An off-centre donor in a parabolic dot and a magnetic field

The confinement has ω_x = 2, ω_y = 2 and ω_z = 0.5, and B = 1 lies along z. In effective atomic units and without spin, H = ½(p + A)² + 2(x − 2)² + 2y² + 0.125z² − 1/r, with A = (−½y, ½x, 0). Enclose E, the lowest level with even parity under z → −z, in the 3D continuum.

Bounds, including intermediate ones, are rounded outwards (lower ones down, upper ones up). Gaps and percentages come from the printed numbers.

Expanded, H = H₀ − 1/r with H₀ = ½p² + 2.125ρ² + 0.125z² − 8x + ½L_z + 8, where ρ² = x² + y². Its normal modes have Ω⁴ − 9Ω² + 16 = 0, or Ω = 1.562 and 2.562; Ω = 0.5 along z. So its spectrum in the sector starts at E₀ ≈ 2.312.

By the diamagnetic inequality, 0.265(p + A)² − 1/r ≥ −0.5/0.53. The rest of H is at least 1.5625, so E ≥ 0.6191. Giving 0.2p² to the attraction puts its level n = 1 at −0.5/0.4. Then H₀ − 0.2p² has Ω⁴ − 5.6Ω² + 5.29 = 0, or Ω = 1.09687 and 2.09687; Ω = 0.387298 along z; and a classical minimum of −8/23, so it's at least 1.4426. Together, E ≥ 0.1926. From above, the trial function e^(−λr) with nℓ, m = 1s, 0 has ⟨H⟩ = 0.5λ² − λ + 8 + 4.375/λ², and λ = 2 gives E ≤ 9.0938.

To prove E ≥ ε, show that H − ε has no negative eigenvalue. For a share t of the kinetic energy, write H − ε = [t(p² + λ²)/2 − 1/r] + W. The bracket is diagonal in the Sturmians, which are Coulomb functions with the common exponent λ and ⟨1/r⟩ = 1. Its entries are tλn − 1, with n = radial nodes + ℓ + 1, so only the first few are negative. If W ≥ 0, then W ≥ WP(PWP)⁻¹PW for any projector P (Aronszajn), and with P on a few Sturmians that leaves a finite matrix. For one function φ, with w = ⟨s, Wφ⟩ on each Sturmian s, the determinant changes sign, so that one negative eigenvalue is lifted, if ⟨φ, Wφ⟩ + Σw²/(tλn − 1) < 0. Sturmians left out of a table have w = 0.

Take t = 0.19, λ = 3 and ε = 1.1. Then H₀ − 0.095p² has Ω⁴ − 7.385Ω² + 10.192 = 0, or Ω = 1.3554 and 2.3554; Ω = 0.45 along z; and a classical minimum of −152/1277, so it's at least 1.9613. That is at least ε + tλ²/2 = 1.955, so W ≥ 0. For the single Sturmian φ with nℓ, m = 1s, 0, which L_z annihilates,
  Wφ = [2.43/r + 2.4 + 2.125ρ² + 0.125z² − 8x]φ.
The table has each operator's element between s and φ at λ = 1. By scaling, w is their sum with the weights 2.4/3 = 0.8, 2.125/3³ ≈ 0.078704, 0.125/3³ ≈ 0.0046296 and −8/3² ≈ −0.88889, plus 2.43 for s = φ.
s (nℓ, m) | overlap | ρ² | z² | x | w | tλn − 1 | w²/(tλn − 1)
1s, 0 | 1 | 2 | 1 | 0 | 3.392 | −0.43 | −26.76
2s, 0 | −√2/2 | −3√2 | −3√2/2 | 0 | −0.9094 | 0.14 | 5.907
2p, 1 | 0 | 0 | 0 | −1 | 0.8889 | 0.14 | 5.644
2p, −1 | 0 | 0 | 0 | 1 | −0.8889 | 0.14 | 5.644
3s, 0 | 0 | 2√3 | √3 | 0 | 0.2807 | 0.71 | 0.1110
3p, 1 | 0 | 0 | 0 | 1/2 | −0.4444 | 0.71 | 0.2782
3p, −1 | 0 | 0 | 0 | −1/2 | 0.4444 | 0.71 | 0.2782
3d, 0 | 0 | −√6 | √6 | 0 | −0.1814 | 0.71 | 0.04635
4s, 0 | 0 | −1 | −1/2 | 0 | −0.08102 | 1.28 | 0.0051
4d, 0 | 0 | 1 | −1 | 0 | 0.07407 | 1.28 | 0.0043
The last column and ⟨φ, Wφ⟩ = 3.392 add up to −5.4 < 0. That lifts the bracket's only negative entry, so E ≥ 1.1.

Now P takes all Sturmians with n ≤ N. The upper bound is Rayleigh–Ritz's in the same shells, with its own λ, and both are checked in interval arithmetic.
N | functions | λ | t | lower | upper | gap/binding | seconds, given λ
1 | 1 | 3 | 0.19 | 1.10 | 9.1 | 17 | 0.02
2 | 4 | 2.9 | 0.13 | 1.53 | 5.4 | 8.2 | 0.02
3 | 10 | 2.9 | 0.102 | 1.70 | 3.6 | 4.0 | 0.03
5 | 35 | 2.9 | 0.087 | 1.794 | 2.39 | 1.3 | 0.03
7 | 84 | 4 | 0.05 | 1.822 | 2.02 | 0.42 | 0.05
10 | 220 | 4 | 0.049 | 1.8353 | 1.859 | 0.050 | 0.2
14 | 560 | 4 | 0.0489 | 1.83733 | 1.83817 | 0.0018 | 5
With E₀ ≈ 2.311553, the binding energy obeys 0.47338 ≤ E₀ − E ≤ 0.47423, and relative gaps use its lower end. The earlier lower bounds fall short of the best upper one by 258% (diamagnetic inequality), 348% (shared kinetic energy) and 156% (one-function projection). For a host like CdTe (mass 0.1, permittivity 10) the energy unit is 27.2 meV, so this level lies about 12.9 meV below E₀ at 23.5 T.

Keeping only the lowest angular momenta, at N = 10 and the same λ, with t searched afresh:
max ℓ | its weight in ψ at N = 14 (uncertified) | lower | upper
0 | 0.1194 | 1.04 | 9.0
1 | 0.2567 | 1.47 | 5.1
2 | 0.2394 | 1.67 | 3.3
3 | 0.1678 | 1.768 | 2.57
4 | 0.1054 | 1.807 | 2.24

The best Ritz function's moments (uncertified), with the first trial's in brackets, are ⟨1/r⟩ ≈ 0.484 (2.00), ⟨x²⟩ ≈ 4.02 (0.250), ⟨y²⟩ ≈ 0.240 (0.250), ⟨z²⟩ ≈ 0.862 (0.250), ⟨x⟩ ≈ 1.94 (0) and ⟨L_z⟩ ≈ −1.88 (0).

Other levels, bounded the same way:
sector | level | lower | upper | level − E ≥ | ≤
odd in z | 1 | 2.411 | 2.423 | 0.572 | 0.586

Varying a factor on the confining frequencies:
factor | E₀ | binding at least | at most
0.3 | 0.8560 | 0.56493 | 0.56500
0.7 | 1.662 | 0.4724 | 0.4743
1 | 2.312 | 0.47338 | 0.47423
1.4 | 3.194 | 0.464 | 0.479